Rydberg blockade on a 15-site patch of the kagome lattice, at detuning Δ = 6

15 atoms sit on a triangular grid of spacing 1 (dots are empty):
   .   1   .   .   .
 2   3   4   5   6   7
   .   .   8   .   .
 9  10  11  12  13  14
   .  15   .   .   .
A radius of 2.3 blockades 52 pairs. No such pair may be doubly excited. In units of half the Rabi frequency, H = −Σ σˣᵢ − Δk on the allowed configurations, where k counts excited atoms and Δ = 6. Bound the lowest energy E₀.

Bounds, including those on Hψ/ψ, ⟨k⟩ and the cliques' levels, are rounded outwards (lower ones down, upper ones up) unless marked ≈. Widths come from the printed bounds.

Keeping the blockade only inside the cliques {1,3,4,5}, {2,9}, {6,7,13,14}, {8,10,11,12,15} enlarges the space, which can only lower the energy. Each clique is then a superatom whose drive grows as √size, with lowest level −(6 + √(36 + 4×5))/2 > −6.742, −(6 + √(36 + 4×4))/2 > −6.606 and −(6 + √(36 + 4×2))/2 > −6.317, so E₀ ≥ −6.742 − 2×6.606 − 6.317 = −26.271.

Off-diagonal elements are ≤ 0, so E₀ ≥ min Hψ/ψ for any ψ > 0 (Barta). The N(k) configurations with k excitations leave at most F(k) atoms free to be excited. Take ψ = 1.75ᵏ. Then Hψ/ψ (last column) is lowest for an excited set that leaves the most free:
k | N | such a set | its free atoms | F | −k/1.75 − 6k − 1.75F ≥
0 | 1 | {} | {1…15} | 15 | −26.25
1 | 15 | {7} | {1,2,3,4,8…12,15} | 10 | −24.08
2 | 53 | {1,7} | {9,10,11,12,15} | 5 | −21.9
3 | 46 | {1,7,9} | {12} | 1 | −21.47
4 | 2 | {1,7,9,12} | {} | 0 | −26.29
So this ψ gives E₀ ≥ −26.29. From above, ψ = 34ᵏ weights the rows by N×1156ᵏ, mostly k = 3 (1.951%) and k = 4 (98.047%). The unrounded weights give ⟨k⟩ ≥ 3.980, so E₀ ≤ −(6 + 2/34)⟨k⟩ ≤ −24.11.

Now let ψ be any function of k. Barta gives E₀ ≥ −24.74 if every ratio r(k) = ψ(k+1)/ψ(k) has F(k)r(k) ≤ 24.74 − 6k − k/r(k−1). Rounding each down:
  r(0) = 24.74/15 → 1.649
  r(1) = (24.74 − 6 − 1/1.649)/10 → 1.813
  r(2) = (24.74 − 12 − 2/1.813)/5 → 2.327
  r(3) = (24.74 − 18 − 3/2.327)/1 → 5.45
and finally 24.74 − 24 − 4/5.45 ≈ 0.0061 ≥ 0. This is a tridiagonal eigenproblem with squared off-diagonals (k+1)F(k) = 15, 20, 15, 4. Rayleigh's upper bound replaces F(k) by its mean (k+1)N(k+1)/N(k), giving 15, 2²×53/15 ≈ 14.1, 3²×46/53 ≈ 7.81, 4²×2/46 ≈ 0.696.

Or each excited atom brings its own factor:
atoms | neighbours | factor | true occupation ≈
7, 14 | 7: {5,6,13,14} | 2.94 | 0.49
1, 15 | 1: {2,3,4,5,8} | 2.95 | 0.49
2, 9 | 2: {1,3,4,9,10} | 2.95 | 0.49
6, 13 | 6: {4,5,7,8,12,13,14} | 0.34 | <0.0001
3, 10 | 3: {1,2,4,5,8,9,10,11} | 0.24 | <0.0001
4, 11 | 4: {1,2,3,5,6,8,10,11,12} | 0.24 | <0.0001
5, 12 | 5: {1,3,4,6,7,8,11,12,13} | 2.94 | 0.49
8 | 8: {1,3,4,5,6,10,11,12,13,15} | 0.15 | <0.0001
Of the 117 configurations, none is worse than the first of these three:
  {2,6,11} excited, none free: −18 − 1/2.95 − 1/0.34 − 1/0.24 ≥ −25.447
  {1,6,11} excited, none free: −18 − 1/2.95 − 1/0.34 − 1/0.24 ≥ −25.447
  {1,6,10} excited, none free: −18 − 1/2.95 − 1/0.34 − 1/0.24 ≥ −25.447
So E₀ ≥ −25.447, against −26.29 with one factor.

Barta's and Rayleigh's bounds, each optimized separately, with parameters counted after symmetry and widths relative to the 0.6502 that driving provably gains below −24:
  ψ(k), from the two tridiagonal eigenvalues (4 parameters): [−24.7347, −24.1279], 93%
  a factor per excited atom (8 parameters): [−25.3589, −24.4472], 140%
  × a function of k (11 parameters): [−24.6799, −24.4493], 35%
  × a factor per free atom (19 parameters): [−24.6597, −24.6453], 2.2%
  × pair factors at distance 2 in the blockade graph (36 parameters): [−24.6546, −24.6457], 1.4%
  eigenvector (all 117 configurations): [−24.6503, −24.6502]

With 36 parameters, the ψ found by minimizing ⟨H⟩ has min Hψ/ψ ≈ −290.43, while Barta's best ψ has ⟨H⟩ ≈ −24.62.

Eigenvectors also give E₀ ≥ −23.6772 at Δ = 5.75 and −25.6254 at 6.25. By concavity in Δ, the ground state's ⟨k⟩ lies between 4(24.6502 − 23.6772) = 3.892 and 4(25.6254 − 24.6502) = 3.9008. So a measurement finds one of the 2 maximum independent sets with probability ≥ ⟨k⟩ − 3 ≥ 0.892 (numerically 0.90).